Two atoms in a one-dimensional trap with a point barrier

Atoms A and B of masses 1 and 6 move on a continuous line, each in a harmonic trap with ħ = ω = 1, at whose centre sits a fixed point barrier C. Pairs repel by gδ(x − x′), with g(AB) = 0.5, g(AC) = 1 and g(BC) = 3. E is the lowest level of odd parity.

Bounds are rounded outwards (lower ones down, upper ones up). Gaps come from the printed numbers.

In mass-scaled coordinates this is a plane oscillator, where a pair of reduced mass μ makes a δ line of strength γ = g√μ: 0.5√(6/7) = 0.46291 for AB, 1√1 = 1.0000 for AC and 3√6 = 7.3485 for BC. Each ordering fills a wedge of angle φ, with cos²φ = (6/7) × 1/1² = 6/7 (22.208°) for BAC, cos²φ = (6/7) × 6/6² = 1/7 (67.792°) for ABC and φ = 90° for ACB. Free levels are 2, 2, 4, 4, 4, 4, 6, 6, …, and hard cores on all three pairs give 1 + 180°/90.000° in ACB, so 2 ≤ E ≤ 3.

In the free states with (1, 0) and (0, 1) quanta along and across AB, √π V = 0.46291 × [[1, 0], [0, 0]] + 1.0000 × [[6/7, 0.3499], [0.3499, 1/7]] + 7.3485 × [[1/7, −0.3499], [−0.3499, 6/7]] ≈ [[2.370, −2.221], [−2.221, 6.442]], with eigenvalues 1.393 and 7.419, so first order estimates 2 + 1.393/√π = 2.786.

Weinstein weakens each line by letting it act on only n Hermite modes. With G their free resolvent, each negative eigenvalue of 1/γ + G(ε) is a level lifted above ε. Take ε = 2.52 and the mode x exp(−x²/2), which leaves 1.02 for the motion across. On one line G = Γ(−0.26)/2Γ(0.24) = −0.6294. Between lines whose directions differ by θ, √π G = Σⱼ C(2j, j) 4⁻ʲ cos²ʲ⁻¹θ (cos²θ − 2j sin²θ)/(2j + 2 − ε):
AB and AC, θ = 22.208°: √(6/7) × [−1/0.52 + (2/7)/1.48 + (9/98)/3.48 − (135/2744)/7.48 + …], so the whole series gives G = −0.9264
AB and BC, θ = 67.792°: √(1/7) × [−1/0.52 − (11/14)/1.48 − (69/392)/3.48 − (25/784)/5.48 − 0.00535/7.48 + …], so G = −0.5355
AC and BC, θ = 180° − 90.000°: G = 0 at a right angle.
On AB, AC and BC, 1/γ + G = [[2.1602 − 0.6294, −0.9264, −0.5355], [−0.9264, 1.0000 − 0.6294, 0], [−0.5355, 0, 0.1361 − 0.6294]], with eigenvalues −0.695, −0.025 and 2.13. Of two free levels under 2.52, none can stay, so E ≥ 2.52. At 2.57, [[1.634, −0.835, −0.504], [−0.835, 0.474, 0], [−0.504, 0, −0.390]] lifts one of two, too few.

Rayleigh–Ritz with polynomials in each wedge's polar coordinates gives upper bounds. Gaps are relative to the shift from 2, about 0.529.
n | trial functions | lower | upper | gap | time
1 | 6 | 2.527 | 2.608 | 15% | 0.12 s
2 | 18 | 2.5290 | 2.5314 | 0.45% | 0.16 s
4 | 60 | 2.529186 | 2.529216 | 0.0057% | 0.23 s
8 | 126 | 2.5292067 | 2.5292112 | 0.00085% | 0.43 s
16 | 270 | 2.52921018 | 2.52921099 | 0.00015% | 1.1 s
So 2.52921018 ≤ E ≤ 2.52921099. Eight modes give 2.392 without AB (whose trial ⟨V⟩ is 0.089), 2.175 without AC (whose trial ⟨V⟩ is 0.225) and 2.021 without BC (whose trial ⟨V⟩ is 0.007).

The same methods enclose the other low levels of this symmetry.
level | free | bounds (lower at n = 8) | all cores hard
second | 2 | [2.952324, 2.952340] | 1 + 180°/67.792° ≈ 3.655 in ABC
third | 4 | [4.315154, 4.315159] | 3 + 180°/90.000° ≈ 5.000 in ACB
fourth | 4 | [4.507992, 4.508002] | 1 + 360°/90.000° ≈ 5.000 in ACB
fifth | 4 | [4.908852, 4.908906] | 3 + 180°/67.792° ≈ 5.655 in ABC
sixth | 4 | [4.973106, 4.973108] | 1 + 360°/67.792° ≈ 6.310 in ABC

Scaling all couplings:
g(AB), g(AC), g(BC) | lower at n = 16 | upper
0.05, 0.1, 0.3 | 2.0755813 | 2.0755814
0.25, 0.5, 1.5 | 2.3228044 | 2.3228047
1, 2, 6 | 2.7334264 | 2.7334279
5, 10, 30 | 2.9410771 | 2.9410794